Raising a lower bound with batches of operators: 4 electrons in 6 orbitals of the cation [B+]=C with its B–C bond stretched to 2.45 Å

The cation CH₂B⁺ (SMILES [B+]=C), with its B–C bond stretched from 1.34 to 2.45 Å. It lies in the yz plane. We keep 4 electrons in 6 atom-centred combinations of RHF/def2-SVP orbitals, and freeze the other 8. They are 1 = s(B), 2 = px(B), 3 = px(C), 4 = py(B), 5 = pz(B), 6 = pz(C).

Let a_p and b_p remove an up and a down electron from orbital p, and E_pq = a_p†a_q + b_p†b_q. Then H = Σ h_pq E_pq + ½ Σ (pq|rs) (E_pq E_rs − δ_qr E_ps) is defined by these rounded integrals, with h_pq = h_qp and (pq|rs) = (qp|rs) = (rs|pq). Any others are set to zero. That can drop small repulsion integrals, apart from their mean field, which we add to h. With that and the rounding, this H is only a model of the active space. Energies are in millihartree.
h11 = −1785, h22 = −1517, h33 = −1456, h44 = −1520, h55 = −1546, h66 = −1570, h15 = −75, h16 = 73, h23 = −7, h56 = 83
(11|11) = 497, (11|22) = 466, (11|33) = 213, (11|44) = 470, (11|55) = 477, (11|66) = 246, (22|22) = 474, (22|33) = 203, (22|44) = 429, (22|55) = 436, (22|66) = 227, (33|33) = 551, (33|44) = 199, (33|55) = 211, (33|66) = 541, (44|44) = 482, (44|55) = 440, (44|66) = 226, (55|55) = 500, (55|66) = 245, (66|66) = 677
(12|12) = 97, (14|14) = 98, (15|15) = 99, (16|16) = 3, (23|23) = 2, (24|24) = 25, (25|25) = 25, (36|36) = 34, (45|45) = 26, (56|56) = 4
(11|15) = 17, (11|16) = −2, (11|23) = −9, (11|56) = 8, (22|15) = 5, (22|23) = −9, (22|56) = 8, (33|15) = 42, (33|16) = 16, (33|23) = −7, (33|56) = 2, (44|15) = 4, (44|23) = −8, (44|56) = 8, (55|15) = −7, (55|16) = −5, (55|23) = −8, (55|56) = 10, (66|15) = 57, (66|16) = 18, (66|23) = −7, (66|56) = 3
(12|13) = −2, (12|35) = 5, (12|36) = −6, (13|25) = 2, (14|45) = −2, (15|16) = 2, (15|23) = 4, (15|56) = −9, (16|56) = 2, (23|56) = −2, (25|36) = −3

E₀ is the lowest energy of this finite-basis H for 4 electrons with total spin 0. ⟨H⟩ is linear in the moments γ_pq = ⟨E_pq⟩ and Γ(pq|rs) = ⟨E_pq E_rs⟩ − δ_qr γ_ps, the spin-free one- and two-electron reduced density matrices (RDMs). As H is real, we can take the state to be real, with γ_pq = γ_qp and Γ(pq|rs) = Γ(rs|pq) = Γ(qp|sr). Minimizing ⟨H⟩ over all values of the moments that meet a chosen set of necessary conditions is a semidefinite program, and gives a lower bound (the variational 2-RDM method, or bootstrap).

Our operators are the excitations E_pq, the triplet excitations M_pq = √6 b_p†a_q, the singlet pairs S_pq = b_q a_p + b_p a_q, the triplet pairs T_pq = √6 a_q a_p, the hole pairs S† and T†, and c_p = √2 a_p and c†. The square roots only clear fractions. Averaging a state over all directions of its spin leaves γ and Γ unchanged, so we always do so, for trial states too. Then γ and Γ determine the averages of our operators' products.

The N-representability conditions that we impose are:
- Sum rules, two for the number of electrons and one for the total spin: Σ γ_pp = 4, Σ_r Γ(pq|rr) = 3γ_pq and Σ_r Γ(pr|rq) = 0.
- Box bounds: 0 ≤ γ_pp ≤ 2, 0 ≤ Γ(pp|qq) ≤ 4, and any other γ is within ±1 and Γ within ±2.
- ⟨A†A⟩ ≥ 0 for each single operator A above.
- The square O†O has ⟨O†O⟩ ≥ 0 for every real combination O of the operators in a chosen basis, so that their moment matrix ⟨A†B⟩ is positive semidefinite. It has a block for each type of operator, and the constant 1 counts as type E. Complete blocks give the P (S, T), Q (S†, T†) and G (E, M) conditions.

This H is small enough to diagonalize, so we do that first. To make a trial state, we take the main kets of the exact lowest state, and optimize and round their amplitudes. This trial state, which we don't normalize, gives an upper bound. In its kets, pq creates the singlet pair a_p†b_q† + a_q†b_p†, and pp creates a_p†b_p†.
ψ = 20|11 66⟩ − 17|11 56⟩ − 5|15 66⟩ + 4|11 55⟩ − 4|22 66⟩ − 4|44 66⟩ − 3|11 33⟩ + 3|22 56⟩ + 3|44 56⟩ − 2|55 66⟩ − |11 23⟩ + |16 22⟩ − |16 55⟩
Its energy is U ≈ −4804.688, and its correlation energy, counted from the determinant of its most occupied natural orbitals, is 68. The orbitals hold 1.82, 0.07, 0.02, 0.06, 0.63 and 1.41 electrons, each rounded separately. By the gap we mean U minus the lower bound, and by a gain or loss a rise or fall of the lower bound. We also solve with complete blocks beforehand, and use that bound and E₀ to judge our progress and decide when to stop.

We start from the 93 operators that come nearest to annihilating ψ, and add 8 by a quick search that, after each solve, takes the candidate with the highest estimated gain per operator. That gives this basis:
Block E: all but the constant, E25, E26, E31, E35, E36, E41, E45, E46, E56 and E61
Block M: all but M21, M25, M26, M31, M35, M36, M41, M45, M46, M51, M55, M56, M61 and M66
Block S: all but S15, S16, S56 and S66
Block S†: all but S23†, S24†, S25†, S34†, S35†, S44†, S45†, S55† and S56†
Block T: all but T15 and T16
Block T†: T12†, T13†, T14†, T15†, T16†, T56†
Block c: c2, c3, c4
Block c†: c1†, c6†
The bound is then −5036.1.

For a large molecule, one solve for each operator is too slow, so here we add batches of up to 5. A candidate is an operator or small group that would give its block a negative eigenvalue at the minimizer, and its square is that of the lowest eigenvector. In each round we shortlist up to 80 candidates, by cheap estimates that use ψ. Choices are made before rounding, and ties or very near ties are broken arbitrarily. Gains, losses and computed bounds follow from the rounded gaps, so a very small gain or loss shows as zero. Moments, matrix entries, weights and other diagnostics are each rounded from unrounded values, so they can disagree in the last digits, or show as zero when small. Numbers are computed in floating point unless they are called proved. Proved bounds are rounded outwards, and the windows between them come from the printed numbers, as do percentages. By the minimizer we mean the optimal moments, taken near their analytic centre if they aren't unique.

If a square averages to −v at the minimizer, forcing it up to zero should raise the bound by about kv²/2, where k is its stiffness. A new operator often gains more than that, since it allows other squares too. One extra solve gives the stiffness of every square: 1/k = gᵀ(∇²Φ)⁻¹g, where g is the gradient of that average with respect to the independent moments, and Φ = −μ Σ log det is the interior-point solver's barrier, summed over the blocks and scalar inequalities, at the central path's point with μ = gap/200.

Candidates can overlap, if they push the minimizer the same way. With C_ij = g_iᵀ(∇²Φ)⁻¹g_j, the overlap of two is C_ij/√(C_ii C_jj), and a batch's joint estimate is the maximum of w·v − wᵀCw/2 over weights w ≥ 0. We fill batches in several ways: by violation per operator, by estimate per operator, by whatever adds most to the joint estimate per operator, and by estimate within each of the two most promising blocks, if that gives a full batch that is new. To offset the factors √6, we divide the violations in blocks M, T and T† by 3 before comparing them. We then solve again for each batch and keep the best. The gains of single candidates and pairs are shown only for comparison, and the pairs are mostly those with the lowest and highest overlaps.

The dual solution is a certificate: it writes ⟨H⟩ as the bound plus nonnegative terms, such as weighted squares. A term's slack is its value in ψ, so the slacks add up to the gap and show where the bound, or ψ, falls short. In a tight certificate, an operator's square can therefore have a large weight only if the operator nearly annihilates ψ. A certificate's split into squares isn't unique, so squares that we quote in different places can come from different splits.

Round 1. The gap is 231.4.
Slack in each block or other part of the certificate, leaving out any that rounds to zero: box bounds 42, E 148, M 9, S 13, S† 18, T 1.
Terms with most slack, taking at most one from each block: the square of E33 + 0.98 E66 − 0.73 E55 − 0.71 E11 + … with weight 71 has 93.
The candidates in any of the batches:
add | lowest eigenvector of the enlarged matrix | eigenvalue −v | eigenvector's square in ψ | k | kv²/2 | gain
E25 | 0.7 E25 + 0.5 E13 − 0.5 E63 + 0.08 E21 + … | −2.4 | 0.25 | 17 | 49 | 18.7
E35 | 0.7 E62 − 0.6 E35 − 0.2 E12 − 0.03 E13 + … | −1.7 | 0.24 | 19 | 27 | 13.4
E36 | 0.7 E52 − 0.6 E36 + 0.2 E12 − 0.2 E63 + … | −1.8 | 0.55 | 21 | 34 | 15.2
E45 | 0.8 E14 − 0.6 E45 + 0.03 E54 + … | −1.6 | 0.24 | 16 | 20 | 7.3
E56 | 0.6 E56 + 0.6 E65 + 0.4 E55 + 0.3 E11 + … | −2.4 | 0.35 | 25 | 72 | 86.2
M25 | 0.7 M25 + 0.6 M63 − 0.4 M13 − 0.04 M53 + … | −5.5 | 0.73 | 2.5 | 38 | 22.0
M35 | 0.7 M35 + 0.6 M62 − 0.4 M12 − 0.03 M13 + … | −6.7 | 0.83 | 2.4 | 54 | 19.5
M36 | 0.7 M52 + 0.6 M36 − 0.2 M63 − 0.09 M13 + … | −5.1 | 1.7 | 2.1 | 27 | 13.7
M56 | 0.7 M65 − 0.7 M56 − 0.07 M15 + … | −5.5 | 1.6 | 1.8 | 27 | 7.7
M61 | 0.7 M11 − 0.4 M44 + 0.3 M32 − 0.2 M61 + … | −0.10 | 0.049 | 87 | 0.4 | 0.9
M66 | 0.8 M65 + 0.6 M66 + 0.1 M11 + 0.07 M15 + … | −1.5 | 0.23 | 35 | 39 | 34.6
S15 | 0.7 S15 − 0.6 S44 + 0.4 S23 − 0.06 S11 + … | −4.4 | 0.28 | 4.9 | 47 | 18.4
S56 | 0.7 S23 − 0.7 S56 − 0.3 S55 + … | −3.7 | 0.35 | 5.4 | 37 | 47.3
S66 | 0.7 S66 + 0.7 S55 + 0.2 S33 + 0.05 S11 + … | −4.1 | 1.1 | 4.3 | 36 | 25.4
S44† | 0.8 S15† − 0.5 S44† − 0.2 S11† + 0.03 S33† + … | −2.6 | 1.1 | 4.8 | 16 | 7.5
S55† | 0.7 S66† + 0.7 S55† + 0.1 S33† + 0.1 S11† + … | −3.4 | 1.0 | 4.2 | 24 | 8.5
Some pairs of them:
one | other | overlap | gain from both
M25 | S66 | 0.00 | 47.0
M35 | M66 | −0.08 | 55.1
M56 | S66 | 0.98 | 25.6
S66 | S55† | 0.97 | 26.0
The batches:
filled by | candidates | sum of estimates | joint estimate | gain
most violated | S15; S66; S56; S55†; S44† | 160 | 120 | 94.2
highest estimates | E56; M35; E25; S15; M66 | 261 | 180 | 119.0
best joint estimate | E56; M35; S15; M66; M61 | 212.4 | 182 | 129.7
block E only | E56; E25; E36; E35; E45 | 202 | 148 | 121.9
block M only | M35; M66; M25; M36; M56 | 185 | 126 | 96.6
We keep E56, M35, M61, M66 and S15. The new certificate has E56 in the square of E33 + 0.88 E66 − 0.84 E55 − 0.61 E56 + …, with weight 52, and its cross terms with E56 supply 53 of the coefficient 166 of γ56 in ⟨H⟩.

Round 2. The gap is 101.7.
Slack by part: single operators 1, E 45, M 13, S 18, S† 24, T 1.
Terms with most slack: the square of S66† + 0.8 S33† − 0.33 S15† − 0.21 S11† with weight 11 has 24; the square of E66 + 0.78 E33 − 0.63 E55 − 0.51 E11 + … with weight 110 has 20; the square of S44 + 0.89 S55 + 0.65 S11 + 0.59 S22 + … with weight 28 has 12.
The off-diagonal moments that lower the minimizer's energy most, relative to ψ, are γ16 = −0.45 (−0.16 in ψ; coefficient 146 in ⟨H⟩, counting every term with this moment), Γ(15|15) = −0.31 (−0.07 in ψ; coefficient 99 in ⟨H⟩), Γ(36|36) = −0.64 (−0.11 in ψ; coefficient 34 in ⟨H⟩) and γ15 = −0.08 (−0.18 in ψ; coefficient −150 in ⟨H⟩).
The candidates in any of the batches:
add | eigenvector | −v | in ψ | k | kv²/2 | gain
E31 | 0.8 E52 + 0.4 E12 − 0.3 E63 − 0.2 E31 + … | −0.035 | 0.14 | 86 | 0.1 | 0.2
E35 | 0.8 E12 + 0.5 E35 − 0.2 E62 + 0.1 E21 + … | −0.26 | 0.15 | 27 | 0.9 | 1.6
E36 | 0.7 E12 − 0.6 E36 − 0.4 E63 + 0.2 E21 + … | −0.47 | 0.41 | 35 | 3.9 | 4.3
E41 | 0.9 E14 + 0.2 E41 − 0.2 E64 | −0.10 | 0.013 | 23 | 0.1 | 1.9
E61 | 0.6 E66 + 0.4 E33 + 0.4 E61 − 0.3 E11 + … | −0.14 | 0.085 | 1400 | 14 | 18.9
M25 | 0.9 M13 − 0.4 M25 − 0.3 M63 − 0.1 M52 + … | −0.38 | 0.25 | 21 | 1.5 | 3.3
M26 | 0.9 M13 + 0.4 M26 − 0.2 M62 − 0.2 M63 + … | −0.48 | 0.64 | 0.35 | <0.1 | 0.0
M36 | 0.6 M36 − 0.5 M63 + 0.4 M35 + 0.2 M12 + … | −1.2 | 0.62 | 0.36 | 0.3 | 9.3
M51 | 0.6 M16 + 0.5 M15 − 0.4 M11 − 0.2 M51 + … | −0.12 | 0.089 | 170 | 1.2 | 2.7
M56 | 0.6 M65 − 0.5 M56 + 0.5 M66 − 0.2 M16 + … | −0.36 | 0.21 | 24 | 1.6 | 6.3
S16 | 0.6 S33 + 0.6 S16 − 0.4 S23 + 0.2 S11 + … | −0.58 | 0.32 | 0.77 | 0.1 | 6.0
S66 | 0.7 S33 + 0.7 S66 + 0.2 S55 + 0.06 S22 + … | −1.2 | 0.67 | 7.1 | 5.1 | 19.6
T16 | 0.7 T23 − 0.6 T56 − 0.3 T16 | −0.26 | 0.27 | 1.0 | <0.1 | 1.5
Some pairs of them:
one | other | overlap | gain from both
E35 | M25 | 0.87 | 3.3
E61 | M25 | 0.06 | 20.2
M26 | S16 | 0.67 | 6.1
S16 | T16 | −0.81 | 8.7
The batches:
filled by | candidates | sum of estimates | joint estimate | gain
most violated | S66; S16; E36; M36; E35 | 10.3 | 8.0 | 27.7
highest estimates | E61; S66; E36; M56; M25 | 26.1 | 23 | 50.6
best joint estimate | E61; S66; M51; M26; T16 | 20.3 | 29 | 47.0
block E only | E61; E36; E35; E41; E31 | 19.0 | 19 | 38.0
We keep E36, E61, M25, M56 and S66.

Round 3. The gap is 51.1.
Terms with most slack: the square of E66 + 0.79 E33 − 0.56 E11 − 0.49 E55 + … with weight 132 has 15; the square of S44 + 0.64 S55 + 0.53 S11 + 0.44 S22 + … with weight 40 has 10.
Off the diagonal, the energy is lowered most by γ16 = −0.32 (−0.16 in ψ; coefficient 146 in ⟨H⟩), Γ(14|41) = −0.20 (0.00 in ψ; coefficient 98 in ⟨H⟩), Γ(15|15) = −0.26 (−0.07 in ψ; coefficient 99 in ⟨H⟩) and Γ(14|14) = −0.45 (−0.32 in ψ; coefficient 98 in ⟨H⟩).
The candidates in any of the batches:
add | eigenvector | −v | in ψ | k | kv²/2 | gain
E25 | 0.8 E52 − 0.5 E62 − 0.2 E53 − 0.1 E25 + … | −0.0059 | 0.055 | 190 | <0.1 | 0.0
E26 | E12 + 0.2 E21 + 0.2 E26 − 0.1 E62 + … | −0.021 | 0.031 | 160 | <0.1 | 0.3
E35 | 0.5 E52 − 0.5 E35 − 0.5 E36 + 0.4 E13 + … | −0.078 | 0.11 | 38 | 0.1 | 0.1
E41 | E14 + 0.3 E41 − 0.03 E54 + 0.03 E64 | −0.13 | 0.022 | 380 | 3.2 | 7.4
E45 | E14 − 0.1 E45 + 0.06 E54 + 0.05 E64 | −0.0049 | 0.057 | 640 | <0.1 | 0.1
M21 | 0.6 M62 + 0.6 M12 − 0.4 M63 − 0.2 M21 + … | −0.062 | 0.13 | 1.7 | <0.1 | 0.0
M36 | 0.6 M13 + 0.5 M35 + 0.4 M36 − 0.3 M63 + … | −0.48 | 0.31 | 2.3 | 0.3 | 0.2
M51 | 0.7 M15 + 0.4 M66 − 0.3 M56 − 0.3 M51 + … | −0.16 | 0.078 | 85 | 1.1 | 1.9
S16 | 0.5 S33 − 0.5 S16 − 0.4 S22 − 0.4 S15 + … | −0.34 | 0.14 | 0.78 | <0.1 | 1.7
S56 | 0.5 S56 + 0.5 S33 + 0.5 S66 + 0.4 S55 + … | −0.29 | 0.049 | 13 | 0.5 | 3.2
T15 | 0.9 T56 − 0.3 T15 + … | −0.18 | 0.031 | 230 | 3.7 | 3.2
T16 | T56 + 0.2 T16 − 0.03 T23 | −0.14 | 0.10 | 220 | 2.2 | 2.8
Some pairs of them:
one | other | overlap | gain from both
E25 | E41 | 0.00 | 7.4
E26 | M21 | 0.78 | 0.3
E35 | M36 | 0.87 | 0.2
M21 | T16 | −0.64 | 3.0
The batches:
filled by | candidates | sum of estimates | joint estimate | gain
most violated | S16; S56; M36; E41; E35 | 4.1 | 3.7 | 14.2
highest estimates | T15; E41; T16; M51; S56 | 10.7 | 9.2 | 13.5
best joint estimate | T15; E41; M51; T16; M21 | 10.2 | 10 | 11.7
block E only | E41; E35; E26; E45; E25 | 3.3 | 3.2 | 7.6
We keep E35, E41, M36, S16 and S56. To see why E14 and E41 go together, note that E14|44 56⟩ = E41|11 56⟩. These kets have amplitudes 3 and −17 in ψ, so they cancel in E14 + 0.18 E41. Its square averages to 0.0034 in ψ, against 0.060 for E14 alone. The new certificate has E41 in the square of E14 + 0.2 E41 − 0.11 E64 − 0.04 E54, with weight 125, and its cross terms with E41 supply 51 of the coefficient 98 of Γ(14|14) in ⟨H⟩.

With 15 operators added, the bound is −4841.6 and the gap is 36.9. We stop here, because little is left to gain in this way.

To judge what completing one block would gain, we can add up kv²/2 over the negative eigenvectors that it would have at the last minimizer:
block | lowest eigenvalue | Σ kv²/2 | gain
E | −0.042 | 0.2 | 0.4
M | −0.24 | 0.6 | 1.3
S† | −0.12 | 0.4 | 0.6
T | −0.12 | 0.9 | 1.3
T† | 0.27 | 0 | 0.0
Completing every block, which gives all of P, Q and G, would leave a gap of 33.5. Adding the T1 and T2 conditions as well, ⟨O†O + OO†⟩ ≥ 0 for every cubic O, would leave 9.64.

The sum-of-squares certificate for the conditions that we chose, rounded to rational numbers and verified in exact arithmetic, proves E₀ ≥ −4841.6. These are some of its main squares:
weight | operator | slack
137 | E66 + 0.8 E33 − 0.59 E11 − 0.45 E44 + … | 13.6
125 | E14 + 0.2 E41 − 0.11 E64 − 0.04 E54 | 0.4
118 | E12 + 0.23 E21 − 0.09 E62 − 0.07 E63 + … | 1.4
105 | E15 + 0.25 E51 − 0.19 E65 − 0.14 E33 + … | 6.7
43 | S55 + 0.38 S56 + 0.26 S11 + 0.23 S15 + … | 3.0
14 | S66 + 0.86 S56 + 0.69 S15 + 0.5 S16 + … | 2.9
Since E14 takes an electron from the nearly empty py(B), it nearly annihilates ψ, and its square averages to only 0.060 there.
Note that E12|22 56⟩ = E21|11 56⟩. These kets have amplitudes 3 and −17 in ψ, so they cancel in E12 + 0.18 E21. Its square averages to 0.0050 in ψ, against 0.062 for E12 alone.
Note that E15|15 66⟩ = E65|11 56⟩. These kets have amplitudes −5 and −17 in ψ, so they cancel in E15 − 0.29 E65. Its square averages to 0.047 in ψ, against 0.13 for E15 alone.

With the trial state, we have proved −4841.6 ≤ E₀ ≤ −4804.6, a window of 37.0, or 54% of ψ's correlation energy. Our earlier diagonalization gave E₀ ≈ −4809.5, so the lower bound is off by 32.1 and the upper by 4.9.